Ground-state conditions that use the Hamiltonian: 6 electrons in 6 orbitals of the cation [CH2+]SC with its C1–S bond stretched to 2.50 Å

The cation C₂H₅S⁺ (SMILES [CH2+]SC, with its heavy atoms numbered from the left), with its C1–S bond stretched from 1.61 to 2.50 Å. Bond lengths in Å: S–C3 1.80; C3–H7 1.09. We keep 6 electrons in 6 atom-centred combinations of RHF/def2-SVP orbitals, and freeze the other 26. They are 1 = sp(S→C3), 2 = sp(C3→S), 3 = sp(C3→H7), 4 = s(H7), 5 = p(S), 6 = p(C1).

H = Σ h_pq E_pq + ½ Σ (pq|rs)(E_pq E_rs − δ_qr E_ps), where E_pq = a_p†a_q + b_p†b_q, and a and b annihilate up and down electrons. Our bounds are for this finite model, defined by these rounded integrals, with h_pq = h_qp, (pq|rs) = (qp|rs) = (rs|pq) and all others zero. Repulsion integrals under 2 were replaced by their mean field. All energies are in millihartree.
h11 = −2643, h22 = −2724, h33 = −2607, h44 = −2068, h55 = −2343, h66 = −1214, h12 = −398, h13 = −46, h14 = −24, h15 = 22, h16 = −1, h23 = −171, h24 = −47, h25 = 9, h26 = −1, h34 = −412, h35 = 62, h36 = −2, h45 = −4, h46 = −3, h56 = −22
(11|11) = 603, (11|22) = 418, (11|33) = 328, (11|44) = 239, (11|55) = 465, (11|66) = 198, (22|22) = 746, (22|33) = 626, (22|44) = 370, (22|55) = 307, (22|66) = 161, (33|33) = 789, (33|44) = 498, (33|55) = 259, (33|66) = 146, (44|44) = 807, (44|55) = 209, (44|66) = 124, (55|55) = 487, (55|66) = 200, (66|66) = 611
(12|12) = 17, (13|13) = 4, (15|15) = 44, (23|23) = 62, (24|24) = 5, (25|25) = 2, (34|34) = 16, (35|35) = 2
(11|12) = 37, (11|13) = −8, (11|14) = −5, (11|23) = 22, (11|24) = 10, (11|34) = −3, (11|35) = −8, (11|56) = −3, (22|12) = 23, (22|13) = 7, (22|14) = −3, (22|23) = 28, (22|24) = 16, (22|34) = −19, (22|35) = −2, (33|12) = −5, (33|13) = 14, (33|14) = −2, (33|15) = −6, (33|23) = 23, (33|24) = 6, (33|25) = −5, (33|34) = 5, (33|35) = 11, (44|13) = 11, (44|14) = −2, (44|15) = −11, (44|23) = 16, (44|24) = −16, (44|25) = −7, (44|34) = 31, (44|35) = 5, (55|12) = 10, (55|13) = −7, (55|14) = −3, (55|23) = 15, (55|24) = 7, (55|35) = −2, (55|56) = −3, (66|13) = −5, (66|23) = 2, (66|24) = 3, (66|56) = −6
(12|23) = 8, (12|35) = −4, (13|15) = −5, (13|23) = −4, (15|23) = −9, (15|25) = 2, (15|34) = −2, (15|35) = −2, (23|24) = −4, (23|25) = −4, (23|34) = 5, (23|35) = −2, (24|34) = −2

We want to raise a lower bound on the energy E of the lowest singlet by using that it is an eigenstate, and not just any state. The variational 2-RDM (two-electron reduced density matrix) lower bound, or bootstrap, is a semidefinite program. Its unknowns are the one- and two-body moments (expectation values), and it minimizes ⟨H⟩ under conditions that the true state meets. The moments that it finds, the minimizer, need not be those of any state. They can be taken real, and averaged over spin rotations. They obey the sum rules ⟨N⟩ = 6, ⟨E_pq N⟩ = 6⟨E_pq⟩ and ⟨S²⟩ = 0, with ⟨b_p†a_q S₊⟩ = 0 since S₊ = Σ a_p†b_p annihilates a singlet. The usual conditions are ⟨O†O⟩ ≥ 0 for every O that removes two electrons (the P condition), adds two (Q) or moves one (G), and each splits into a singlet and a triplet block by the spin of O. We first tried the removal, attachment and spin-flip conditions below on top of P, Q and G, with thresholds just under the exact ones, but together they closed only 1% of the gap. So, to give them more to do, we start with G alone. At each step we try further conditions, going on to larger ones, up to a limit, if none gains much. We shortlist them by their results, and from that list keep the cheapest that gains at least two thirds as much as the best.

For orbital 1, say, α1 = a1†a1, β1 = b1†b1, α1′ = 1 − α1, n1 = E11, m1 = 2 − n1, q1 = n1 − 1, S1 is its spin, and s1 and d1 project on single and double occupation. A configuration lists the number of electrons in each orbital. The upper bound comes from a trial state, here the lowest singlet eigenvector, at −10646.272. Its main configurations, with their weights rounded down, are 111120 32.1%, 112020 15.8%, 201120 13.8%, 021120 9.1%, 202020 8.0%, 110220 7.7%. Numbers are computed in floating point unless they are called proved. Proved bounds are rounded outwards. Unproved energies and gains can be off by 1 in their last digit, as we round them so that they add up. Working uses the printed numbers, an expectation value given without working uses the unrounded moments, and a 0 may be a small number rounded.

Erdahl's T1 condition is ⟨O†O + OO†⟩ ≥ 0 for any sum O of products of three annihilators. The three-body terms cancel.
If O takes the state into sectors whose energies are all at least E + Δ, then ⟨O†[H, O]⟩ ≥ Δ⟨O†O⟩. With O a combination of single annihilators (removal) or creators (attachment), this is a matrix condition on the two-body moments, as in the extended Koopmans theorem. For spin flips, O is a combination of the a_p†b_q, and we add the same inequality for O†, which cancels the three-body terms.

We need proved thresholds Δ. The trial state proves E ≤ −10646.271, and P, Q, G and all of T1 prove these bounds on the neighbouring sectors, all rounded outwards.
Removing an electron gives a doublet, at least −10056.499. So removal energies are at least −10056.499 − (−10646.271) ≥ 589.
Adding an electron gives a doublet, at least −10820.948. So attachment energies are at least −10820.948 − (−10646.271) ≥ −175.
Flipping a spin gives a triplet, at least −10427.880. So spin-flip energies are at least −10427.880 − (−10646.271) ≥ 218.

Step 1. G alone gives −10652.811, which leaves a gap of 6.539. We show a few of the moments, rounded, in units of 10⁻⁴. We mostly pick ones that differ a lot from the trial state's, or that a test below depends on.
moment | meaning | trial state | minimizer
d6 | p(C1) doubly occupied | 1 | −18
n6 | electrons in p(C1) | 327 | 405
s3 | sp(C3→H7) singly occupied | 5713 | 5857
S1·S4 | spin correlation of sp(S→C3) and s(H7) | 89 | 4
S2·S4 | spin correlation of sp(C3→S) and s(H7) | −95 | −5
E15² | a pair from p(S) to sp(S→C3) | −122 | −537
E32² | a pair from sp(C3→S) to sp(C3→H7) | −87 | −835
Against the trial state, the minimizer changes the terms of H that move no electrons by −6.04. Among the others, it saves most on moving a pair from sp(C3→S) to sp(C3→H7) (−4.63), then a pair from p(S) to sp(S→C3) (−1.83).

The largest Δ at which each condition holds in the trial state is 591 for removal, −170 for attachment and 221 for spin flips, and in the minimizer 593, −167 and 35. That leaves out the eigenvectors of the right-hand side's matrix with eigenvalues under 0.0001.

At each step we search separately for broken removal, attachment and spin-flip inequalities, and reserve up to two numbered tests for them in this step, and up to one in each later step, even if other kinds of test promise more. To find the other numbered tests, we scan thousands of simple inequalities at the minimizer, and pick a few that it breaks, favouring short ones with a large estimated gain.

(1) This tests the energy of flipping a spin in p(C1), with O = a6†b6. We write out the commutator's largest terms, with the moments as plain numbers, and add the others last.
⟨[O†, [H, O]]⟩ = ⟨28 E65 + 3 E65q1 + 3 E64 + 2 E63 + 6 E65n6 + E61 − 3 E65m5 + …⟩ = 28(0.257) + 3(0.0394) + 3(0.0344) + 2(0.0171) + 6(−0.0003) + (−0.0008) − 3(0.0001) + 0 ≈ 7.45
⟨O†O + OO†⟩ = ⟨n6 − 2 d6⟩ = 0.0441
With Δ = 218, ⟨[O†, [H, O]]⟩ − Δ⟨O†O + OO†⟩ = 7.45 − 218(0.0441) ≈ −2.16, which is impossible. The trial state gives 0.12.

(2) This tests the amplitude for moving a pair from sp(C3→S) to sp(C3→H7) with the T1 operators u = a3b3a4, v = a2b2a4 and w = a3b3a5, writing (u,v) for ⟨u†v + vu†⟩.
(u,u) = ⟨α3β3α4 + α3′β3′α4′⟩ = ⟨1 − α3 − β3 − α4 + α3β3 + α3α4 + β3α4⟩ = 10000 − 5758 − 5758 − 4230 + 2829 + 19 + 2926 = 28
(v,v) = ⟨α2β2α4 + α2′β2′α4′⟩ = ⟨1 − α2 − β2 − α4 + α2β2 + α2α4 + β2α4⟩ = 10000 − 4554 − 4554 − 4230 + 1597 + 1972 + 1975 = 2206
(w,w) = ⟨α3β3α5 + α3′β3′α5′⟩ = ⟨α5′ + α3β3 − α3α5′ − β3α5′⟩ = 234 + 2829 − 150 − 136 = 2777
(u,v) = ⟨a3†b3†b2a2⟩ = −417
(u,w) = ⟨−a4†a5 + a4†a5α3 + a4†a5β3⟩ = −410 + 426 + 240 = 256
(v,w) = 0
For O = 13u + 2v − w, (O,O) = 169(28) + 4(2206) + 2777 + 52(−417) − 26(256) − 4(0) = −12007, which is impossible. The trial state gives 7805.

T2 is like T1, but for products of a creator followed by two annihilators. Braces limit O to some orbitals. Three sets in braces give the orbitals for each of O's three factors. Doublet or quartet limits O to that spin.
A condition's cost is its number of Lagrange multipliers: one for an equation or inequality, and r(r + 1)/2 for each spin block with r rows, which makes 2034 for P, Q and G. Its least eigenvalue is that of its matrix at the current minimizer, in the moments' units, with a row for each distinct product of operators. Its gain is the rise in the bound when we add it and solve again.
To search for good orbitals for a type of condition, we estimate the gains of many choices, solve with up to three of the most promising, and list the best. Other candidates may just take the orbitals of a numbered test. In all we solve with 14 conditions, and list 11.
condition | cost | least eigenvalue | gain
(1) alone | 1 | – | 0.264
quartet T2 on {1,2} | 3 | 0.66 | 0.000
(2) with any coefficients | 6 | −71 | 1.805
quartet T2 on {2,3}†{1,3}{2,3} | 21 | −66 | 1.207
removal energies ≥ 589 | 21 | – | 0.000
attachment energies ≥ −175 | 21 | – | 0.000
triplet Q | 120 | −17 | 0.339
triplet P | 120 | −19 | 0.591
singlet P | 231 | −242 | 3.385
singlet Q | 231 | −281 | 3.267
spin-flip energies ≥ 218 | 666 | – | 0.323
We keep singlet P, and the gap falls to 3.154.

Step 2. The unit is now 10⁻⁵.
moment | meaning | trial state | minimizer
n6 | electrons in p(C1) | 3266 | 3466
S1·S3 | spin correlation of sp(S→C3) and sp(C3→H7) | −940 | −1389
S2·S3 | spin correlation of sp(C3→S) and sp(C3→H7) | 901 | 1326
E15² | a pair from p(S) to sp(S→C3) | −1220 | −3705
E32² | a pair from sp(C3→S) to sp(C3→H7) | −874 | −3065

(3) This tests the energy of removing an electron from p(C1), with O = b6.
⟨O†[H, O]⟩ = ⟨14 E65 + 100 m5n6 + 92.5 n6 − 99 q1n6 − 73 q3n6 − 80.5 q2n6 − 62 q4n6 + …⟩ = 14(0.25293) + 100(0.03487) + 92.5(0.03466) − 99(0.0072) − 73(0.00716) − 80.5(−0.00631) − 62(−0.00787) + 0.115 ≈ 10.109
⟨O†O⟩ = ⟨½ n6⟩ = 0.01733
With Δ = 589, ⟨O†[H, O]⟩ − Δ⟨O†O⟩ = 10.109 − 589(0.01733) ≈ −0.098, which is impossible. The trial state gives 0.07. Mixing in 0.098/0.168 ≈ 58% of the trial state would repair it, so alone it can close at most that much of the gap.

(4) This tests the amplitude for moving a pair from p(S) to sp(S→C3) with the T1 operators u = a5b5a6 and v = a1b1a6.
(u,u) = ⟨α5β5α6 + α5′β5′α6′⟩ = ⟨α6 + α5′β5′ − α5′α6 − β5′α6⟩ = 1733 + (−51) − 1738 − 5 = −61, which is already impossible
(v,v) = ⟨α1β1α6 + α1′β1′α6′⟩ = ⟨1 − α1 − β1 − α6 + α1β1 + α1α6 + β1α6⟩ = 100000 − 54947 − 54947 − 1733 + 25707 + 1032 + 1061 = 16173
(u,v) = ⟨a1†b1†b5a5⟩ = −1853
For O = 12u + v, (O,O) = 144(−61) + 16173 + 24(−1853) = −37083, which is impossible. The trial state gives 9550. So alone it can close at most 37083/46633 ≈ 80% of the gap.

The stability condition is ⟨[O†, [H, O]]⟩ ≥ 0 for every combination O of the E_pq, which keeps N and S and so can't lower the energy.
We solve with 14 conditions, and list 12.
condition | cost | least eigenvalue | gain
(4) alone | 1 | – | 0.321
(3) alone | 1 | – | 0.005
quartet T2 on {1,2,3,5,6}†{1}{2} | 15 | −78 | 0.232
attachment energies ≥ −175 | 21 | – | 0.000
removal energies ≥ 589 | 21 | – | 0.016
T1 on {1,5,6} | 37 | −282 | 0.369
quartet T2 on {1,2,5} | 45 | −329 | 0.613
triplet P | 120 | −72 | 0.302
triplet Q | 120 | −168 | 0.680
singlet Q | 231 | −1094 | 1.303
stability condition | 666 | – | 0.000
spin-flip energies ≥ 218 | 666 | – | 0.066
The last addition has raised the gain of triplet Q from 0.339 to 0.680. We keep singlet Q, and the gap falls to 1.851.

Step 3.
moment | meaning | trial state | minimizer
m5n6 | holes in p(S) times electrons in p(C1) | 3233 | 3666
S1·S4 | spin correlation of sp(S→C3) and s(H7) | 889 | 1476
S2·S3 | spin correlation of sp(C3→S) and sp(C3→H7) | 901 | 1492
S5·S6 | spin correlation of p(S) and p(C1) | −2394 | −2656
E65 | an electron from p(S) to p(C1) | 24935 | 25723

(5) X = α3 + α4 + α6 − α5′ takes integer values, so X(X − 1) ≥ 0.
⟨½X(X − 1)⟩ = ⟨α5′ + α3α4 − α3α5′ + α3α6 − α4α5′ + α4α6 − α5′α6⟩ = 2173 + 318 − 1431 + 1066 − 1071 + 708 − 1802 = −39, which is impossible. The trial state gives 32. So alone it can close at most 39/71 ≈ 55% of the gap.

We solve with 10 conditions, and list 8.
condition | cost | least eigenvalue | gain
(5) alone | 1 | – | 0.115
quartet T2 on {1,2,3,4,5}†{1}{2} | 15 | −14 | 0.007
removal energies ≥ 589 | 21 | – | 0.035
attachment energies ≥ −175 | 21 | – | 0.000
quartet T2 on {1,2,3} | 45 | −48 | 0.228
triplet Q | 120 | −107 | 0.656
triplet P | 120 | −92 | 0.540
spin-flip energies ≥ 218 | 666 | – | 0.027
The last addition has raised the gain of triplet P from 0.302 to 0.540. We keep triplet Q, and the gap falls to 1.195.

Step 4.
moment | meaning | trial state | minimizer
S1·S2 | spin correlation of sp(S→C3) and sp(C3→S) | −43362 | −43517
S1·S4 | spin correlation of sp(S→C3) and s(H7) | 889 | 1294
S2·S3 | spin correlation of sp(C3→S) and sp(C3→H7) | 901 | 1295
E35 | an electron from p(S) to sp(C3→H7) | −7554 | −7759
E65 | an electron from p(S) to p(C1) | 24935 | 25455
Against the trial state, the minimizer changes the terms of H that move no electrons by −1.51. Among the others, it saves most on moving an electron from p(S) to p(C1) (−0.30), then an electron from p(S) to sp(C3→H7) (−0.25), then a pair from sp(C3→S) to sp(C3→H7) (−0.22).

(6) This tests the amplitude for moving two electrons from sp(C3→S) and sp(C3→H7) to sp(S→C3) and s(H7) with the T2 operators u = b2†a1a2, v = b1†a1a2, w = b3†a1a3 and x = b4†a2a3.
(u,u) = ⟨α1α2β2′ + α1′α2′β2⟩ = ⟨β2 + α1α2 − α1β2 − α2β2⟩ = 23
(v,v) = ⟨α1β1′α2 + α1′β1α2′⟩ = ⟨β1 − α1β1 + α1α2 − β1α2⟩ = 24
(w,w) = ⟨α1α3β3′ + α1′α3′β3⟩ = ⟨β3 + α1α3 − α1β3 − α3β3⟩ = 27807
(x,x) = ⟨α2α3β4′ + α2′α3′β4⟩ = ⟨β4 + α2α3 − α2β4 − α3β4⟩ = 19142
(u,v) = ⟨b2†b1 − b2†b1α1 − b2†b1α2⟩ = 25
(u,w) = ⟨−a2†b3†b2a3⟩ = 863
(u,x) = ⟨a1†b4†b2a3⟩ = −560
(v,w) = ⟨−a2†b3†b1a3⟩ = 71
(v,x) = ⟨a1†b4†b1a3⟩ = −118
(w,x) = ⟨−a1†b4†b3a2⟩ = −22518
For O = 8u − 4v − w − x, (O,O) = 64(23) + 16(24) + 27807 + 19142 − 64(25) − 16(863) − 16(−560) + 8(71) + 8(−118) + 2(−22518) = −3055, which is impossible. The trial state gives 870. So alone it can close at most 3055/3925 ≈ 78% of the gap.

T2′ extends T2 by letting each of its two squares add its own single annihilators, on any of the same orbitals, to O. We can ask that a few orbitals have a positive reduced density matrix, with only the electron numbers and spins that the other orbitals can complete. Its higher moments are new unknowns, shared with any other condition on those orbitals. A density matrix has a row for each allowed state. Higher moments are chosen to make the least eigenvalue as large as possible, even where kept conditions share them.
We solve with 35 conditions, and list 12. From a long list like this one we also drop some at random, but never the best of all.
condition | cost | least eigenvalue | gain
(6) alone | 1 | – | 0.047
(6) with any coefficients | 10 | −40 | 0.050
attachment energies ≥ −175 | 21 | – | 0.000
removal energies ≥ 589 | 21 | – | 0.029
T1 on {1,2,3} | 37 | −25 | 0.026
density matrix of {1,2,3} | 105 | −6.8 | 0.273
triplet P | 120 | −19 | 0.020
T1 on {1,2,3,4} | 220 | −97 | 0.265
quartet T2 on {1,2,3,4} | 300 | −81 | 0.223
T2′ on {1,2,3} | 606 | −68 | 0.133
spin-flip energies ≥ 218 | 666 | – | 0.023
T1 on {1,2,3,4,5} | 875 | −126 | 0.937
The last addition has cut the gain of triplet P from 0.540 to 0.020. We keep T1 on {1,2,3,4,5}, and the gap falls to 0.258.

Step 5. The unit is now 10⁻⁴.
moment | meaning | trial state | minimizer
m5 | holes in p(S) | 391 | 405
n6 | electrons in p(C1) | 327 | 342
S5·S6 | spin correlation of p(S) and p(C1) | −239 | −250
E35 | an electron from p(S) to sp(C3→H7) | −755 | −764
E65 | an electron from p(S) to p(C1) | 2493 | 2531

We solve with 23 conditions, and list 12.
condition | cost | least eigenvalue | gain
removal energies ≥ 589 | 21 | – | 0.005
attachment energies ≥ −175 | 21 | – | 0.000
quartet T2 on {3,5,6} | 45 | −0.08 | 0.000
density matrix of {1,2,3} | 105 | −0.08 | 0.013
triplet P | 120 | −1.6 | 0.005
spin-flip energies ≥ 218 | 666 | – | 0.002
quartet T2 on {1,2,3,4,5,6}†{3,5,6}{4,5,6} | 666 | −2.0 | 0.024
density matrix of {1,2,3,5} | 860 | −0.06 | 0.101
T1 on {1,2,3,5,6} | 875 | −1.6 | 0.054
quartet T2 on {1,2,4,5}†{1,3,4,5,6}{2,3,4,5,6} | 1830 | −2.7 | 0.081
all of T1 | 2695 | −3.4 | 0.117
quartet T2 on {1,3,4,5,6}†{1,3,4,5,6}{2,3,4,5,6} | 2850 | −3.1 | 0.090
We keep the density matrix of {1,2,3,5}, and the gap falls to 0.157.

How much does the threshold matter? The least spin-flip energy, from the sectors' lowest eigenvalues, is 221.1. We impose the spin-flip condition with several thresholds, valid or not.
Δ | bound at the start | with our other additions
168 | −10652.591 | −10646.429
218 | −10652.488 | −10646.429
226 | −10652.395 | −10646.413
251 | over 100 above the trial state | over 100 above the trial state
321 | over 100 above the trial state | over 100 above the trial state
From Δ = 251 on, a result lies above the trial state's −10646.272. So a threshold that is only guessed can give a false bound.

Our five additions cost 2317. Leaving out each addition in turn would lose 0.259, 0.030, 0.007, 0.530 and 0.101. For comparison, P, Q and G leave 1.175 alone, or 0.010 with all of T2′.

For the conditions that we kept, the Lagrange multipliers write H as a constant plus terms with nonnegative expectation values (a sum-of-squares certificate, too long to print). Rounding them and the trial state, checking in exact arithmetic and rounding the result outwards proves −10646.429 ≤ E ≤ −10646.271.
Evaluating the certificate in the trial state shows where the remaining gap is, rounded so as to add up: 0.080 in G, 0.006 in singlet P, 0.011 in singlet Q, 0.007 in triplet Q, 0.042 in T1 on {1,2,3,4,5} and 0.011 in the density matrix of {1,2,3,5}.